Casimir bounds for a Heisenberg magnet on a graph of six sites and eleven bonds

Site i has spin sᵢ and spin vector Sᵢ (ħ = 1). Enclose the lowest eigenvalue E₀ of
  (a) H = 3S₁·S₂ + 3S₁·S₃ + 2S₁·S₄ + 3S₂·S₃ + 3S₂·S₄ + 4S₂·S₅ + 3S₃·S₄ + 4S₃·S₅ + 4S₄·S₅ + 3S₄·S₆ + 3S₅·S₆, with all spins 1/2
  (b) H = S₁·S₂ + 3S₁·S₃ + 3S₁·S₄ + 2S₂·S₃ + 2S₂·S₄ + S₂·S₅ + S₃·S₄ + 3S₃·S₅ + 3S₄·S₅ + 2S₄·S₆ + 2S₅·S₆, with all spins 1/2

Bounds are rounded outwards (lower ones down, upper ones up). Percentages come from the rounded numbers as printed.

(a) Giving each term its own lowest eigenvalue, E₀ ≥ −105/4. Larger blocks can do better, and the addition of angular momenta solves some of them.

If the spins of two groups of sites add up to p ≥ q, the scalar product of their spin vectors is at least −q(p + 1). Allowing stars (a site with some of its neighbours), write H as the sum of the left sides in
  S₄·S₆ ≥ −(1/2)·(3/2) = −3/4
  S₁·(S₂ + S₃) ≥ −(1/2)·2 = −1
  (1/2)S₁·(S₂ + S₃ + S₄) ≥ −(1/2)·(1/2)·(5/2) = −5/8
  (3/2)S₂·(S₁ + S₃ + S₄ + S₅) ≥ −(3/2)·(1/2)·3 = −9/4
  (3/2)S₃·(S₁ + S₂ + S₄ + S₅) ≥ −9/4
  (3/2)S₄·(S₁ + S₂ + S₃ + S₅ + S₆) ≥ −(3/2)·(1/2)·(7/2) = −21/8
  (5/2)S₅·(S₂ + S₃ + S₄ + S₆) ≥ −(5/2)·(1/2)·3 = −15/4
  (1/2)S₆·(S₄ + S₅) ≥ −(1/2)·(1/2)·2 = −1/2
The shared terms add up: 1 + 3/2 + 1/2 = 3 for S₄·S₆; 1 + 1/2 + 3/2 = 3 for S₁·S₂, S₁·S₃; 1/2 + 3/2 = 2 for S₁·S₄; 3/2 + 3/2 = 3 for S₂·S₃, S₂·S₄, S₃·S₄; 3/2 + 5/2 = 4 for S₂·S₅, S₃·S₅, S₄·S₅; 5/2 + 1/2 = 3 for S₅·S₆. So E₀ ≥ −55/4 = −13.75.

Over all pairs of a group with total spin S, Σ Sᵢ·Sⱼ = [S(S+1) − Σ sᵢ(sᵢ+1)]/2. Allowing fully connected groups, write H as the sum of the left sides in
  (4/3)S₂·(S₁ + S₄ + S₅) ≥ −(4/3)·(1/2)·(5/2) = −5/3
  (4/3)S₃·(S₁ + S₄ + S₅) ≥ −5/3
  (1/2)[S₁·S₂ + S₁·S₃ + S₂·S₃] ≥ (1/2)(3/4 − 3·(3/4))/2 = −3/8
  (1/3)[S₁·S₂ + S₁·S₃ + S₁·S₄ + S₂·S₃ + S₂·S₄ + S₃·S₄] ≥ (1/3)(0 − 4·(3/4))/2 = −1/2
  (5/6)[S₁·S₂ + S₁·S₄ + S₂·S₄] ≥ (5/6)(3/4 − 3·(3/4))/2 = −5/8
  (5/6)[S₁·S₃ + S₁·S₄ + S₃·S₄] ≥ −5/8
  (13/6)[S₂·S₃ + S₂·S₅ + S₃·S₅] ≥ (13/6)(3/4 − 3·(3/4))/2 = −13/8
  (1/2)[S₂·S₄ + S₂·S₅ + S₄·S₅] ≥ −3/8
  (1/2)[S₃·S₄ + S₃·S₅ + S₄·S₅] ≥ −3/8
  3[S₄·S₅ + S₄·S₆ + S₅·S₆] ≥ 3(3/4 − 3·(3/4))/2 = −9/4
Here 4/3 + 1/2 + 1/3 + 5/6 = 3 for S₁·S₂, S₁·S₃; 4/3 + 1/3 + 5/6 + 1/2 = 3 for S₂·S₄, S₃·S₄; 4/3 + 13/6 + 1/2 = 4 for S₂·S₅, S₃·S₅; 1/2 + 1/3 + 13/6 = 3 for S₂·S₃; 1/3 + 5/6 + 5/6 = 2 for S₁·S₄; 1/2 + 1/2 + 3 = 4 for S₄·S₅. So E₀ ≥ −121/12 ≥ −10.0834. Allowing bipartite blocks (two groups with every bond between them) gains nothing.

For an upper bound, take 2a + 3b − c + 2d, where a = (1,2)(3,4)(5,6), b = (1,3)(2,5)(4,6), c = (1,6)(2,4)(3,5), d = (1,2)(3,5)(4,6) are products of singlets (↑↓ − ↓↑)/√2. Between two of them, Sᵢ·Sⱼ is −3/4 or 3/4 times the overlap if their bonds link i to j in an odd or even number of steps, and otherwise 0. So
  ⟨a|H|a⟩ = (3/4)(−3 − 3 − 3) = −27/4
  ⟨a|b⟩ = 1/4, ⟨a|H|b⟩ = (3/16)(−3 − 3 + 2 + 3 − 3 − 4 − 3 − 4 + 4 − 3 − 3) = −51/16
  ⟨a|c⟩ = −1/4, ⟨a|H|c⟩ = (−3/16)(−3 − 3 + 2 + 3 − 3 − 4 − 3 − 4 + 4 − 3 − 3) = 51/16
  ⟨a|d⟩ = 1/2, ⟨a|H|d⟩ = (3/8)(−3 − 3 − 4 + 4 − 3 − 3) = −9/2
  ⟨b|H|b⟩ = (3/4)(−3 − 4 − 3) = −15/2
  ⟨b|c⟩ = −1/4, ⟨b|H|c⟩ = (−3/16)(−3 − 3 + 2 + 3 − 3 − 4 − 3 − 4 + 4 − 3 − 3) = 51/16
  ⟨b|d⟩ = 1/2, ⟨b|H|d⟩ = (3/8)(−3 − 3 + 3 − 4 − 4 − 3) = −21/4
  ⟨c|H|c⟩ = (3/4)(−3 − 4) = −21/4
  ⟨c|d⟩ = −1/2, ⟨c|H|d⟩ = (−3/8)(−3 + 2 − 3 − 4 − 3) = 33/8
  ⟨d|H|d⟩ = (3/4)(−3 − 4 − 3) = −15/2
and ⟨H⟩ = [4·(−27/4) + 12·(−51/16) − 4·(51/16) + 8·(−9/2) + 9·(−15/2) − 6·(51/16) + 12·(−21/4) − 21/4 − 4·(33/8) + 4·(−15/2)]/[4 + 12·(1/4) − 4·(−1/4) + 8·(1/2) + 9 − 6·(−1/4) + 12·(1/2) + 1 − 4·(−1/2) + 4] = −2523/284 ≤ −8.8838.

Hence −10.0834 ≤ E₀ ≤ −8.8838, a gap of 14% of the trial energy's depth below the spectrum's mean (at 0). Numerically (uncertified) E₀ ≈ −8.9083, so the lower bound has 98% of the slack.

(b) Term by term, E₀ ≥ −69/4.

Allowing stars, write H as the sum of the left sides in
  S₅·S₆ ≥ −3/4
  S₁·(S₂ + S₃ + S₄) ≥ −(1/2)·(5/2) = −5/4
  2S₃·(S₁ + S₂ + S₅) ≥ −2·(1/2)·(5/2) = −5/2
  S₄·(S₁ + S₂ + S₅ + S₆) ≥ −(1/2)·3 = −3/2
  S₄·(S₁ + S₂ + S₃ + S₅ + S₆) ≥ −(1/2)·(7/2) = −7/4
  S₅·(S₂ + S₃ + S₄ + S₆) ≥ −3/2
Here 1 + 1 = 2 for S₅·S₆, S₂·S₄, S₄·S₆; 1 + 2 = 3 for S₁·S₃; 1 + 1 + 1 = 3 for S₁·S₄, S₄·S₅; 2 + 1 = 3 for S₃·S₅. So E₀ ≥ −37/4 = −9.25.

Allowing fully connected groups, write H as the sum of the left sides in
  S₃·(S₁ + S₅) ≥ −1
  S₃·(S₁ + S₂ + S₅) ≥ −5/4
  S₄·(S₁ + S₂ + S₅) ≥ −5/4
  S₁·S₂ + S₁·S₄ + S₂·S₄ ≥ (3/4 − 3·(3/4))/2 = −3/4
  S₁·S₃ + S₁·S₄ + S₃·S₄ ≥ −3/4
  S₂·S₃ + S₂·S₅ + S₃·S₅ ≥ −3/4
  2[S₄·S₅ + S₄·S₆ + S₅·S₆] ≥ 2(3/4 − 3·(3/4))/2 = −3/2
Here 1 + 1 + 1 = 3 for S₁·S₃, S₃·S₅, S₁·S₄; 1 + 1 = 2 for S₂·S₃, S₂·S₄; 1 + 2 = 3 for S₄·S₅. So E₀ ≥ −29/4 = −7.25. Allowing bipartite blocks gains nothing.

For an upper bound, take 2a + 2b − c − d, where a = (1,3)(2,4)(5,6), b = (1,4)(2,3)(5,6), c = (1,6)(2,4)(3,5), d = (1,3)(2,5)(4,6). So
  ⟨a|H|a⟩ = (3/4)(−3 − 2 − 2) = −21/4
  ⟨a|b⟩ = 1/2, ⟨a|H|b⟩ = (3/8)(1 − 3 − 3 − 2 − 2 + 1 − 2) = −15/4
  ⟨a|c⟩ = −1/2, ⟨a|H|c⟩ = (−3/8)(−3 − 2 − 3 − 2) = 15/4
  ⟨a|d⟩ = 1/2, ⟨a|H|d⟩ = (3/8)(−3 − 2 − 1 + 3 − 2 − 2) = −21/8
  ⟨b|H|b⟩ = (3/4)(−3 − 2 − 2) = −21/4
  ⟨b|c⟩ = −1/4, ⟨b|H|c⟩ = (−3/16)(1 − 3 − 3 − 2 − 2 + 1 + 1 − 3 − 3 + 2 − 2) = 39/16
  ⟨b|d⟩ = 1/4, ⟨b|H|d⟩ = (3/16)(1 − 3 − 3 − 2 − 2 − 1 + 1 + 3 + 3 − 2 − 2) = −21/16
  ⟨c|H|c⟩ = (3/4)(−2 − 3) = −15/4
  ⟨c|d⟩ = −1/4, ⟨c|H|d⟩ = (−3/16)(−1 − 3 + 3 + 2 − 2 − 1 − 1 − 3 + 3 − 2 − 2) = 21/16
  ⟨d|H|d⟩ = (3/4)(−3 − 1 − 2) = −9/2
and ⟨H⟩ = [4·(−21/4) + 8·(−15/4) − 4·(15/4) − 4·(−21/8) + 4·(−21/4) − 4·(39/16) − 4·(−21/16) − 15/4 + 2·(21/16) − 9/2]/[4 + 8·(1/2) − 4·(−1/2) − 4·(1/2) + 4 − 4·(−1/4) − 4·(1/4) + 1 + 2·(−1/4) + 1] = −77/12 ≤ −6.4166.

Hence −7.25 ≤ E₀ ≤ −6.4166, a gap of 13% of the trial energy's depth below the spectrum's mean (at 0). Numerically E₀ ≈ −6.4400, so the lower bound has 97% of the slack.